The N1–C2 spin correlation in NH₂CHCHCHCHCH₂ from energy bounds alone

C₅H₈N is the planar all-trans zigzag NH₂–CH–CH–CH–CH–CH₂, numbered 1 to 6 in that order. Its chain bonds lie in the yz plane at ±30° to +y, with the even atoms towards +z, and all its angles are 120°. It has N1–C2 = 1.38, C2–C3 = 1.39, C3–C4 = 1.42, C4–C5 = 1.42, C5–C6 = 1.37, N–H = 1.01 and C–H = 1.09 Å. Ĥ is the Coulomb Hamiltonian of 7 π electrons (38 more are frozen) in 6 orbitals: π₁² π₂² π₃² π₄¹ of Hartree–Fock (ROHF) in cc-pVDZ, and the 2 virtual π combinations closest to the STO-3G space. Its rounded integrals define a finite-basis problem, not the continuum one. Energies are in mEh, with totals counted from E(ROHF) = −248.383 Eh. The spin-averaged Fock levels are π₁ −501 (55% on N1), π₂ −412 (32% on C5), π₃ −313 (33% on C3), π₄ −58 (52% on C4), π₅ 292 (30% on C2) and π₆ 407 (27% on C5). Percentages are uncertified weights of orbitals on atoms and, below, of vectors in excitations i → a of the ROHF determinant (only the largest are listed).

ψ is the lowest of 210 ²A″ states (in Cs), and A is the N1–C2 spin correlation, the scalar product of the π spins on the two atoms. Operators are projected on these states. Atomic orbitals are the valence STO-3G functions, projected on the active orbitals and Löwdin-orthogonalized. Enclose ⟨A⟩ in ψ from the concavity of the lowest energy of Ĥ + λA, using a sharp floor under the second level and these trial states, found anew at each λ in fixed orbitals: configuration interaction truncated by excitation rank. Bounds are rounded outwards. Widths are taken from the printed bounds; other table entries, intermediate steps and diagnostics use unrounded values.

As exceptions, the worked example's bounds on ⟨A⟩, its δ, each λ* and ratios quoted in the text come from the printed numbers. The Ritz bound U is rounded up, and Temple's L down.

The ROHF value is −0.0608. A's spectrum lies between A₋ = −0.75 and A₊ = 0.25. With ψ as a trial state, the lowest ²A″ level of Ĥ + λ(A + 0.06) obeys E₀(λ) ≤ E₀(0) + λ(⟨A⟩ + 0.06). So ⟨A⟩ is enclosed by a Ritz bound U ≥ E₀(0) and Temple's L = E − σ²/(β − E) ≤ E₀(±λ), where E and σ are a trial state's mean energy and spread. β is the second level (at λ = 0, 53% π₃ → π₄) rounded down, and is proved by an untimed Cholesky factorization after lifting the lowest state. λ is in mEh.

CISDT (172 functions) has U = −58.06. At λ = 200, L = −58.932 − 34.751²/(70 + 58.932) ≈ −68.30, so ⟨A⟩ ≥ −0.06 + (−68.30 + 58.06)/200 ≈ −0.12. At λ = −500, L = −74.821 − 35.917²/(41 + 74.821) ≈ −85.96, so ⟨A⟩ ≤ −0.06 + (−58.06 + 85.96)/500 ≈ 0.00.
λ | E | σ | β | L | ⟨A⟩
−1000 | −100.19 | 38.6 | 4 | −114.49 | ≤ 0.00
−500 | −74.82 | 35.9 | 41 | −85.96 | ≤ 0.00
−200 | −62.89 | 34.2 | 57 | −72.63 | ≤ 0.02
−100 | −60.01 | 33.7 | 62 | −69.33 | ≤ 0.06
0 | −58.06 | 33.5 | 66 | −67.09 | –
50 | −57.56 | 33.5 | 67 | −66.56 | ≥ −0.23
100 | −57.47 | 33.7 | 69 | −66.43 | ≥ −0.15
200 | −58.93 | 34.8 | 70 | −68.30 | ≥ −0.12
500 | −91.13 | 51.4 | 50 | −109.89 | ≥ −0.17
1000 | −310.39 | 93.5 | −153 | −365.95 | ≥ −0.37

Summed over excited states, the uncertified curvature −E₀″(0) is χ = 2×0.0788²/272 (41% π₄ → π₅) + 2×0.0649²/418 (44% π₃ → π₅) + 2×0.0510²/431 (30% π₃ → π₅) + 2×0.0462²/503 (32% π₃ → π₆) + … ≈ 0.000135. If the uncertainty δ = U − L(0) = 9.03 and χ stayed constant, ±λ would give a width of 2δ/λ + χλ, which is least, 0.099, at λ* = √(18.06/0.000135) ≈ 370. Of the actual 0.12, rounding aside, about 60% comes from the errors of L, 36% from curvature and the rest from the error of U.

For each trial space, trying round λ in a range set by λ*, the excitation gap and A's spread, and with the width in units of 0.0146, the distance from ROHF's −0.0608 to the uncertified true −0.0462:
trial | dimension | ms each | δ | λ* | best λ tried | lower | upper | width
ROHF | 1 | <0.1 | 580 | 2900 | ±500 | A₋ | A₊ | 68
CIS | 18 | 0.1 | 350 | 2300 | 500, −1000 | A₋ | A₊ | 68
CISD | 87 | 0.3 | 27 | 630 | 200, −1000 | −0.20 | 0.05 | 17
CISDT | 172 | 0.9 | 9.0 | 370 | 200, −500 | −0.12 | 0.00 | 8.2
CISDTQ | 207 | 1 | 0.018 | 16 | ±20 | −0.0485 | −0.0439 | 0.32

From CISDT to CISDTQ, δ shrinks 500-fold and the width 26-fold. The ROHF value, −0.060801, is first excluded by CISDTQ, and that proves that correlation in this space raises ⟨A⟩ by 0.0123 to 0.0170. ⟨A⟩ is negative, as CISDTQ is the first to prove.

Varying C4–C5, with new orbitals but λ kept near its best value above, CISDTQ gives:
C4–C5 | ROHF value | β − U | δ | λ | lower | upper
1.20 Å | −0.062 | 136 | 0.0013 | ±10 | −0.0512 | −0.0494
1.42 Å | −0.061 | 125 | 0.018 | ±20 | −0.0485 | −0.0439
1.60 Å | −0.058 | 137 | 0.017 | ±20 | −0.0452 | −0.0410
1.70 Å | −0.057 | 143 | 0.014 | ±20 | −0.0442 | −0.0402